Bounds on the lowest ²Σu⁺ and ⁴Πg levels of B₂⁷⁺ at R = 1 bohr

Three electrons move in the continuum around fixed nuclei: B(1) and B(2) are a distance R apart, where R = 1. In atomic units Ĥ = h₁ + h₂ + h₃ + 1/r₁₂ + 1/r₁₃ + 1/r₂₃, with h = −∇²/2 − 5/r_B(1) − 5/r_B(2). Energies omit the nuclear repulsion, 25/1 = 25. The point group is D∞h, of whose rotations about the z axis only multiples of 45° are used to sort the states. In each of the sectors ²Σu⁺ (transforming like z) and ⁴Πg (transforming like xz), the levels are E₀ ≤ E₁ ≤ …, with each multiplet counted once. Enclose E₀.

Bounds are rounded outwards (lower ones and ρ down, upper ones up). Percentage gaps come from the printed numbers.

The simplest bound unites the centres. With the hydrogen-like g_A = −∇²/2 − 10/r_A, h = (1/2)g_B(1) + (1/2)g_B(2), so dropping the repulsion and filling each g's shells gives at least −112.5 for doublets (1s² 2s) and −75 for quartets (1s 2s 2p). The states of h below −2.65 are counted by the eigenvalues above 1 of its Birman–Schwinger kernel. Expanding that in 1300 Sturmians, with a bound on the rest, shows that eigenvalue number 28 is at most 0.969, so there are only 27: 5×σg + 4×σu + 3×πu + 2×πg + 2×δg + δu + φu. Gaussian orbitals |i⟩ approximate those, and πu + 2×σg + 2×σu + πg more, marked °, allow for correlation. Bounds on their residuals prove h ≥ Σ eᵢ|i⟩⟨i| − 2.65(1 − P), where P projects on all 35. These are the main ones used below, with their radius about the centre of charge and their e:

orbital | √⟨r²⟩ | e
1σg | 0.563 | −18.116
1σu | 0.604 | −16.939
1πu | 0.870 | −8.035
2σg | 0.775 | −7.652
3σg | 1.2 | −6.639
2σu | 1.4 | −5.903
1πg | 1.1 | −5.753
1δg | 1.4 | −4.630
2πu | 1.8 | −4.130
3πu | 1.8 | −3.307
4πu° | 1.3 | −2.103

Without repulsion a configuration has its bare energy, the sum of its e. Bazley's projection restores part of the repulsion: by Cauchy–Schwarz, 1/r₁₂ is at least the operator that is (Q r₁₂ Q)⁻¹ on a set Q of orbital pairs and 0 elsewhere. One use of it is to split Ĥ into pairs, as half the sum of hᵢ + hⱼ + 2/rᵢⱼ. Each term is then above −32.996 (³Σu⁺) as a triplet and −33.356 (¹Σg⁺) as a singlet. That gives (3/4)(−32.996 − 33.356) ≥ −49.764 for doublets, which have on average 3/2 pairs of each kind, and (3/2)(−32.996) ≥ −49.494 for quartets, whose three pairs are all triplets. With the three projected repulsions kept together, a state with an electron outside P is only known to lie above the other two electrons' bound plus that electron's −2.65. That is a ceiling on the bounds, at −34.619 − 2.65 = −37.269 for doublets and −34.019 − 2.65 = −36.669 for quartets. With all pairs in Q, the sectors with the lowest bounds are:

sector | lowest configuration | bare | configurations | E₀ ≥
²Σu⁺ | (1σg)² 1σu | −18.116 − 18.116 − 16.939 = −53.171 | 840 | −48.399
²Σg⁺ | 1σg (1σu)² | −18.116 − 16.939 − 16.939 = −51.994 | 847 | −47.189
²Πu | (1σg)² 1πu | −18.116 − 18.116 − 8.035 = −44.267 | 1189 | −40.399
²Πg | 1σg 1σu 1πu | −18.116 − 16.939 − 8.035 = −43.090 | 1175 | −39.709
²Δg | (1σg)² 1δg | −18.116 − 18.116 − 4.630 = −40.862 | 886 | −37.780
⁴Πg | 1σg 1σu 1πu | −18.116 − 16.939 − 8.035 = −43.090 | 556 | −39.832
⁴Σu⁺ | 1σg 1σu 2σg | −18.116 − 16.939 − 7.652 = −42.707 | 347 | −39.262
⁴Σg⁺ | 1σg 1σu 2σu | −18.116 − 16.939 − 5.903 = −40.958 | 335 | −38.256
⁴Πu | 1σg 1σu 1πg | −18.116 − 16.939 − 5.753 = −40.808 | 546 | −37.906
⁴Δu | 1σg 1σu 1δg | −18.116 − 16.939 − 4.630 = −39.685 | 403 | −37.187

The next bare energies in ²Σu⁺ are 1σg 1σu 2σg at −42.707, (1σg)² 2σu at −42.135 and 1σg 1σu 3σg at −41.694. The next bare energies in ⁴Πg are 1σg 1σu 2πu at −39.185, 1σg 1σu 3πu at −38.362 and 1σg 1σu 4πu° at −37.158. With Q limited to pairs of the lowest orbitals (25 s in all), the ceiling and the first two levels' bounds are:

orbitals | ²Σu⁺ ceiling | E₀ ≥ | E₁ ≥ | ⁴Πg ceiling | E₀ ≥ | E₁ ≥
2 | −37.379 | −48.878 | −41.737 | −36.734 | −42.120 | −38.215
4 | −37.373 | −48.871 | −41.737 | −36.734 | −40.113 | −38.215
5 | −37.369 | −48.802 | −40.702 | −36.712 | −40.092 | −38.193
7 | −37.342 | −48.726 | −39.302 | −36.699 | −40.067 | −38.180
13 | −37.340 | −48.716 | −39.297 | −36.698 | −39.955 | −37.356
18 | −37.332 | −48.688 | −39.220 | −36.693 | −39.946 | −37.004
27 | −37.331 | −48.677 | −39.217 | −36.692 | −39.931 | −36.987
31 | −37.289 | −48.565 | −39.144 | −36.678 | −39.882 | −36.932
35 | −37.269 | −48.399 | −38.988 | −36.669 | −39.832 | −36.902

For a normalized ψ of K symmetrized correlated Gaussians, λ = ⟨Ĥ⟩ is an upper bound and r = (Ĥ − λ)ψ is the residual. If λ < ρ ≤ E₁, then (Ĥ − E₀)(Ĥ − ρ) ≥ 0, which gives Temple's E₀ ≥ λ − ‖r‖²/(ρ − λ). Even with half its kinetic energy, h is certified to stay above −33. So with T the electrons' kinetic energy and any s > 0, Ĥ + c ≥ (T + s)/2 for c = 99 + s/2. Dividing the product by Ĥ + c discounts the residual's short wavelengths, and gives the weighted bound E₀ ≥ λ − μ(ρ + c)/(ρ − λ) for a certified μ ≥ 2⟨r|(T + s)⁻¹|r⟩. Both norms are rounded up far enough to cover the rounding of λ.

²Σu⁺ has ρ = −38.99, s = 20 and c = 109:

K | λ | ‖r‖² | μ | Temple's bound | weighted bound | seconds
4 | −47.497 | 393 | 1.13 | −93.7 | −56.797 | 0.3
8 | −47.928 | 275 | 0.346 | −78.7 | −50.639 | 0.8
16 | −48.065 | 142 | 0.0781 | −63.8 | −48.668 | 2.0
32 | −48.097 | 77.5 | 0.0183 | −56.61 | −48.238 | 5.1
64 | −48.1045 | 38.5 | 0.00352 | −52.33 | −48.1316 | 19
128 | −48.10585 | 18.8 | 0.000641 | −50.17 | −48.11078 | 66
256 | −48.106058 | 8.02 | 9.91×10⁻⁵ | −48.986 | −48.106820 | 260

In the last row ρ − λ = 9.116058, so the weighted bound subtracts 9.91×10⁻⁵·70.01/9.116058 ≤ 0.000762.

⁴Πg has ρ = −36.91, s = 20 and c = 109 (its Gaussians also reach ⁴Φg, which Bazley's bound puts above −36.669):

K | λ | ‖r‖² | μ | Temple's bound | weighted bound | seconds
2 | −38.987 | 336 | 1.23 | −200.8 | −81.679 | 0.3
4 | −39.443 | 217 | 0.465 | −125.2 | −52.678 | 0.6
8 | −39.670 | 159 | 0.169 | −97.3 | −44.085 | 1.7
16 | −39.746 | 79.7 | 0.0419 | −67.9 | −40.812 | 4.7
32 | −39.763 | 48.0 | 0.0113 | −56.6 | −40.049 | 13
64 | −39.7676 | 20.4 | 0.00286 | −46.91 | −39.8398 | 37
128 | −39.7686 | 13.3 | 0.000583 | −44.43 | −39.7834 | 130

In the last row ρ − λ = 2.8586, so the weighted bound subtracts 0.000583·72.09/2.8586 ≤ 0.0148.

Here are the lower bounds together. In brackets is each one's gap to the best upper bound, relative to the ionization energy (the ion's ground energy, from a separate trial function, less this level's upper bound: −34.557 + 48.106 = 13.549 for ²Σu⁺) and the mean electron repulsion (3.208 for ⁴Πg).

method | ²Σu⁺ | ⁴Πg
united centres | −112.5 (475%) | −75 (1098%)
bare | −53.171 (37%) | −43.090 (104%)
pairs | −49.764 (12%) | −49.494 (303%)
Bazley, 35 orbitals | −48.399 (2.2%) | −39.832 (2.0%)
Temple | −48.986 (6.5%) | −44.43 (145%)
weighted | −48.106820 (0.0056%) | −39.7834 (0.46%)
E₀ ∈ | [−48.106820, −48.106058] | [−39.7834, −39.7686]

⁴Πg − ²Σu⁺ is in [8.322658, 8.338220], and the first row whose bound on ⁴Πg proves that order is "bare". Adding 25 for the centres puts ²Σu⁺ above −23.107, at least 11.365 above separated ground-state B³⁺ + B⁴⁺ (at most −(5 − 5/16)² − 25/2 ≤ −34.472, by a screened 1s² trial function). The lowest doublet is ²Σu⁺, as the same methods give ²Σg⁺ ≥ −47.189, ²Πu ≥ −40.399, ²Πg ≥ −39.709 and at least −37.780 in every other sector. The lowest quartet is ⁴Πg, as the same methods give ⁴Σu⁺ ≥ −39.262, ⁴Σg⁺ ≥ −38.256, ⁴Πu ≥ −37.906 and at least −37.187 in every other sector. The last trial functions have these means, which are not bounds (Σ runs over the electrons or their pairs, and equivalent centres are averaged):

state | kinetic energy | r₁₂ | Σ1/rᵢⱼ | Σ1/r_B(1)
²Σu⁺ | 33.881 | 0.852 | 4.886 | 8.687
⁴Πg | 28.964 | 1.07 | 3.208 | 7.194